BH₂⁶⁺ as a scalene triangle: a lower bound from the local energy, built term by term

An electron moves around these fixed nuclei, with positions (x, y, z) in bohr:
  1: charge 5 at (0, 0, 0)
  2: charge 1 at (−0.28, −0.1, 0)
  3: charge 1 at (0.24, −0.11, 0)
E is the ground-state energy. In atomic units, without the constant repulsion between the nuclei, H = −∇²/2 + V, where V is the sum over the nuclei of −(charge)/(distance from the nucleus). Write Δ for ∇².
A variational calculation with many Gaussians gives E ≈ −18.808 (computed). The task is to prove a lower bound without a basis set.

Terms that are alike share a coefficient, and are written as sums:
  Σ is over all the nuclei
  Σ_A is over nucleus 1
  Σ_B is over nucleus 2
  Σ_C is over nucleus 3
  Σ_K is over the pair (1, 3), 0.26 apart
  Σ_L is over the pair (1, 2), 0.30 apart
  Σ_M is over the pair (2, 3), 0.52 apart
Inside a sum, a is the electron's distance from the first nucleus and b from the second. So |∇a| = 1 and Δa = 2/a, and c = ∇a·∇b is the cosine of the angle between the directions to the two nuclei. Also r² = x² + y² + z².

The local energy of φ = exp(−S) is
  W = Hφ/φ = V + ΔS/2 − |∇S|²/2.
For any state ψ, integration by parts gives ⟨ψ|H − W|ψ⟩ = ∫|∇ψ − ψ∇φ/φ|²/2 ≥ 0, so E ≥ inf W (Barta's inequality). Here S must be finite inside the region. It may have cusps, but no kink across a surface, which would add a delta function to W. W is concave in the coefficients of S, so optimizing them is a convex problem with one constraint for each configuration, and only a few constraints are active. Adding a multiple of f to S changes W at the rate Δf/2 − ∇S·∇f. It can raise the best bound by at most its coefficient times the sum of these rates, weighted by the active constraints' Lagrange multipliers. Limits are for ε → 0⁺. Where W diverges, the constraint is that its leading coefficient is not negative, and the rates are those of that coefficient. The rates use the printed coefficients. Multipliers and optimized values are only computed. The multipliers add up to 1, apart from those where W diverges, and negligible ones are left out. “Proved” means that W ≥ the bound was verified for all configurations by interval arithmetic on boxes, with 1/r as a coordinate far away, and with each pole bounded through its coefficient. Proved bounds are rounded down, and the gaps and their percentages come from the bounds and E as printed.

Start with S = α Σ_A(a) + β Σ_B(a) + γ Σ_C(a), a product of orbitals on all the nuclei. W's poles at the nuclei must not be negative, so α ≥ 5, β ≥ 1 and γ ≥ 1. But far away all the ∇a are parallel, so |∇S|² tends to at least 49, and the best bound is only −49/2. S needs each cusp only near its own nucleus.

Each new term comes from a scan of simple ones, with additive constants sized from the variational calculation. Every candidate in turn is added, with all the coefficients roughly optimized, and one is picked by how close its bound comes to the computed E, with a penalty for a long formula. The other candidates shown are sampled afterwards, favouring those that gain, but leaving out any that beat it or nearly tie. Pairs of the candidates shown are tried too, though some may be skipped. A pair is kept only if it looks clearly better than those tried that include the term picked and have no tiny coefficient. The search also tries dropping a term that it added earlier. These tries are reported only when they are adopted.

Round 1. About 280 candidates are tried for a term δf, including these:
  f = ln(2 Σ_A(exp(−6a)) + Σ_B(exp(−6a)) + Σ_C(exp(−6a))).
  f = Σ_M(ln(a + b)), Δf = Σ_M(2/(a(a + b)) + 2/(b(a + b)) − 2(1 + c)/(a + b)²).
  f = Σ_L(ln(0.2 + (a − b)²)), Δf = Σ_L(4(a − b)/(a(0.2 + (a − b)²)) − 4(a − b)/(b(0.2 + (a − b)²)) + 4(1 − c)/(0.2 + (a − b)²) + 8(a − b)²(c − 1)/(0.2 + (a − b)²)²).
  f = ln(5 Σ_A(exp(−4a)) + Σ_B(exp(−4a)) + Σ_C(exp(−4a))).
  f = Σ_M(a/(a + b)), Δf = Σ_M(2/(a(a + b)) − 2(2 + c)/(a + b)² − 2a/(b(a + b)²) + 4a(1 + c)/(a + b)³).
  f = Σ_L((a − b)⁴), Δf = Σ_L(8(a − b)³/a − 8(a − b)³/b + 24(1 − c)(a − b)²).
With all the coefficients optimized again:
  f | best δ | bound
  ln(2 Σ_A(exp(−6a)) + Σ_B(exp(−6a)) + Σ_C(exp(−6a))) | −0.17 | −19.23
  Σ_M(ln(a + b)) | 0.017 | −24.28
  Σ_L(ln(0.2 + (a − b)²)) | −0.17 | −21.28
  ln(5 Σ_A(exp(−4a)) + Σ_B(exp(−4a)) + Σ_C(exp(−4a))) | −0.55 | −19.13
  Σ_M(a/(a + b)) | no gain (meaning under about 1% of what is left to gain)
  Σ_L((a − b)⁴) | −3.7 | −22.09
Keep ln(5 Σ_A(exp(−4a)) + Σ_B(exp(−4a)) + Σ_C(exp(−4a))), so that S = α Σ_A(a) + β Σ_B(a) + γ Σ_C(a) + δ ln(5 Σ_A(exp(−4a)) + Σ_B(exp(−4a)) + Σ_C(exp(−4a))).
With δ = −0.55, γ = 0.26, β = 0.22 and α = 3.12, E ≥ −19.14 is proved, which leaves a gap of 0.33 to the computed E.
At the optimum, the active constraints are:
  (1) (−0.025, 0.14, 0), 0.14 from nucleus 1: multiplier 0.51
  (2) (−0.01, −0.25, 0), 0.25 from nucleus 1: multiplier 0.42
  (3) (0.3, −0.14, 0), 0.067 from nucleus 3: multiplier 0.07

Round 2. About 240 candidates are tried for a term ηf, including these:
  f = Σ_M(1/(a + b)), Δf = Σ_M(−2/(a(a + b)²) − 2/(b(a + b)²) + 4(1 + c)/(a + b)³).
  f = ln(Σ(1/(0.5 + a)²)), for which, with m for the sum, ∇m = Σ((−2/(0.5 + a)³)∇a), Δm = Σ(6/(0.5 + a)⁴ − 4/(a(0.5 + a)³)) and Δf = Δm/m − |∇m|²/m².
  f = y/(0.05 + r²)², Δf = 24r²y/(0.05 + r²)⁴ − 20y/(0.05 + r²)³.
  f = ln(Σ(a)), for which, with m for the sum, ∇m = Σ((1)∇a), Δm = Σ(2/a) and Δf = Δm/m − |∇m|²/m².
  f = y/(0.2 + r²)², Δf = 24r²y/(0.2 + r²)⁴ − 20y/(0.2 + r²)³.
With all the coefficients optimized again:
  f | rates at (1), (2), (3) | weighted sum | best η | bound
  Σ_M(1/(a + b)) | 8.9, −0.00049, 1.2 | 4.6 | 0.026 | −19.06
  ln(Σ(1/(0.5 + a)²)) | 1.9, 3.4, −13 | 1.5 | 0.080 | −19.04
  y/(0.05 + r²)² | −2500, 74, −110 | −1300 | −0.00013 | −19.06
  ln(Σ(a)) | −4.3, −2.4, −1.8 | −3.3 | −0.074 | −18.90
  y/(0.2 + r²)² | −190, 100, 16 | −54 | −0.0015 | −19.08
Keep ln(Σ(a)), so that S = α Σ_A(a) + β Σ_B(a) + γ Σ_C(a) + δ ln(5 Σ_A(exp(−4a)) + Σ_B(exp(−4a)) + Σ_C(exp(−4a))) + η ln(Σ(a)).
With η = −0.074, δ = −0.54, γ = 0.36, β = 0.3216 and α = 3.222, E ≥ −18.906 is proved, which leaves a gap of 0.098.
At the optimum, the active constraints are:
  (1) (−0.03, −0.16, 0), 0.16 from nucleus 1: multiplier 0.421
  (2) (0.42, −0.14, 0), 0.18 from nucleus 3: multiplier 0.27
  (3) (−0.03, 0.21, 0), 0.21 from nucleus 1: multiplier 0.23
  (4) (0.28, 0.2, 0), 0.31 from nucleus 3: multiplier 0.04
  (5) (−0.01, 0.03, 0), 0.032 from nucleus 1: multiplier 0.03
  (6) (−0.16, 0.24, 0), 0.29 from nucleus 1: multiplier 0.009

Round 3. About 230 candidates are tried for a term ζf, including these:
  f = ln(Σ(exp(−10a))), for which, with m for the sum, ∇m = Σ((−10 exp(−10a))∇a), Δm = Σ((100 − 20/a) exp(−10a)) and Δf = Δm/m − |∇m|²/m².
  f = y²/(0.05 + r²)², Δf = 2/(0.05 + r²)² − 28y²/(0.05 + r²)³ + 24r²y²/(0.05 + r²)⁴.
  f = Σ_M(ab/(a + b)), Δf = Σ_M(2a/(b(a + b)) + 2b/(a(a + b)) + 2c/(a + b) − 2a(2 + c)/(a + b)² − 2b(2 + c)/(a + b)² + 4ab(1 + c)/(a + b)³).
  f = Σ_M(1/(0.2 + ab)), Δf = Σ_M(−2a/(b(0.2 + ab)²) − 2b/(a(0.2 + ab)²) − 2c/(0.2 + ab)² + 2a²/(0.2 + ab)³ + 2b²/(0.2 + ab)³ + 4abc/(0.2 + ab)³).
  f = ln(Σ_A(exp(−4a)) + Σ_B(exp(−4a)) + 0.1 Σ_C(exp(−4a))).
  f = ln(Σ_A(exp(−4a)) + Σ_B(exp(−4a)) + 0.03 Σ_C(exp(−4a))).
With all the coefficients optimized again:
  f | rates at (1), (2), (3), (4), (5), (6) | weighted sum | best ζ | bound
  ln(Σ(exp(−10a))) | 9.6, 6.1, 16, 26, −220, 28 | 4.1 | 0.0038 | −18.894
  y²/(0.05 + r²)² | −470, 17, −330, 2.4, 180, −75 | −260 | −0.00020 | −18.876
  Σ_M(ab/(a + b)) | −0.40, −0.80, −1.4, −1.2, −0.83, −1.3 | −0.79 | −0.035 | −18.886
  Σ_M(1/(0.2 + ab)) | −7.0, 23, 18, 20, 2.5, 18 | 8.4 | 0.0028 | −18.888
  ln(Σ_A(exp(−4a)) + Σ_B(exp(−4a)) + 0.1 Σ_C(exp(−4a))) | −4.5, 13, 5.7, 12, −76, 8.2 | 1.2 | 0.013 | −18.896
  ln(Σ_A(exp(−4a)) + Σ_B(exp(−4a)) + 0.03 Σ_C(exp(−4a))) | −4.78, 14.5, 5.50, 12.2, −77.7, 8.10 | 1.4 | 0.012 | −18.895
Keep y²/(0.05 + r²)², so that S = α Σ_A(a) + β Σ_B(a) + γ Σ_C(a) + δ ln(5 Σ_A(exp(−4a)) + Σ_B(exp(−4a)) + Σ_C(exp(−4a))) + η ln(Σ(a)) + ζy²/(0.05 + r²)².
With ζ = −0.0002, η = −0.074, δ = −0.545, γ = 0.35, β = 0.314 and α = 3.208, E ≥ −18.878 is proved, which leaves a gap of 0.070.
At the optimum, the active constraints are:
  (1) (0.28, 0.15, 0), 0.26 from nucleus 3: multiplier 0.48
  (2) (−0.09, −0.12, 0), 0.15 from nucleus 1: multiplier 0.2
  (3) (−0.05, −0.01, 0.11), 0.12 from nucleus 1: multiplier 0.18
  (4) (0.38, −0.15, 0), 0.15 from nucleus 3: multiplier 0.11
  (5) (−0.015, 0.034, 0), 0.037 from nucleus 1: multiplier 0.03

Round 4. About 230 candidates are tried for a term κf, including these:
  f = Σ_K(ln(a + b)), Δf = Σ_K(2/(a(a + b)) + 2/(b(a + b)) − 2(1 + c)/(a + b)²).
  f = Σ_K(a/(1 + b)), Δf = Σ_K(2/(a(1 + b)) − 2a/(b(1 + b)²) − 2c/(1 + b)² + 2a/(1 + b)³).
  f = Σ_M(ln(a + b)).
  f = Σ_K(1/(a + b)), Δf = Σ_K(−2/(a(a + b)²) − 2/(b(a + b)²) + 4(1 + c)/(a + b)³).
  f = xy/(0.05 + r²)², Δf = 24r²xy/(0.05 + r²)⁴ − 28xy/(0.05 + r²)³.
One more from the sample is left out, because its weighted sum of rates is unreliable.
With all the coefficients optimized again:
  f | rates at (1), (2), (3), (4), (5) | weighted sum | best κ | bound
  Σ_K(ln(a + b)) | −8.9, −3.0, −2.1, −11, 47 | −5.1 | −0.0024 | −18.864
  Σ_K(a/(1 + b)) | −2.2, 1.1, 2.0, −3.8, 16 | −0.41 | −0.055 | −18.861
  Σ_M(ln(a + b)) | −6.44, 14.8, 4.05, −6.89, 2.46 | −0.086 | no gain
  Σ_K(1/(a + b)) | 24, 21, 23, 31, −91 | 21 | 0.00062 | −18.865
  xy/(0.05 + r²)² | −55, −340, −23, 6.6, 100 | −95 | −0.000063 | −18.871
Keep Σ_K(a/(1 + b)), so that S = α Σ_A(a) + β Σ_B(a) + γ Σ_C(a) + δ ln(5 Σ_A(exp(−4a)) + Σ_B(exp(−4a)) + Σ_C(exp(−4a))) + η ln(Σ(a)) + ζy²/(0.05 + r²)² + κ Σ_K(a/(1 + b)).
With κ = −0.06, ζ = −0.00021, η = −0.07, δ = −0.533, γ = 0.34, β = 0.309 and α = 3.29, E ≥ −18.862 is proved, which leaves a gap of 0.054.

So far, S = 3.29 Σ_A(a) + 0.309 Σ_B(a) + 0.34 Σ_C(a) − 0.533 ln(5 Σ_A(exp(−4a)) + Σ_B(exp(−4a)) + Σ_C(exp(−4a))) − 0.07 ln(Σ(a)) − 0.00021y²/(0.05 + r²)² − 0.06 Σ_K(a/(1 + b))
gives E ≥ −18.862. The gap is 0.29% of the binding energy, −E.

The search went further. Those steps are left out, as each gained little or was not proved, but they did lead to a better bound. The best one proved is E ≥ −18.856, which leaves a gap of 0.048, and comes from
  S = 3.356 Σ_A(a) + 0.311 Σ_B(a) + 0.342 Σ_C(a) − 0.521 ln(5 Σ_A(exp(−4a)) + Σ_B(exp(−4a)) + Σ_C(exp(−4a))) − 0.07 ln(Σ(a)) − 0.00021y²/(0.05 + r²)² − 0.09 Σ_K(a/(1 + b)) − 0.01x²/√(0.2 + r²).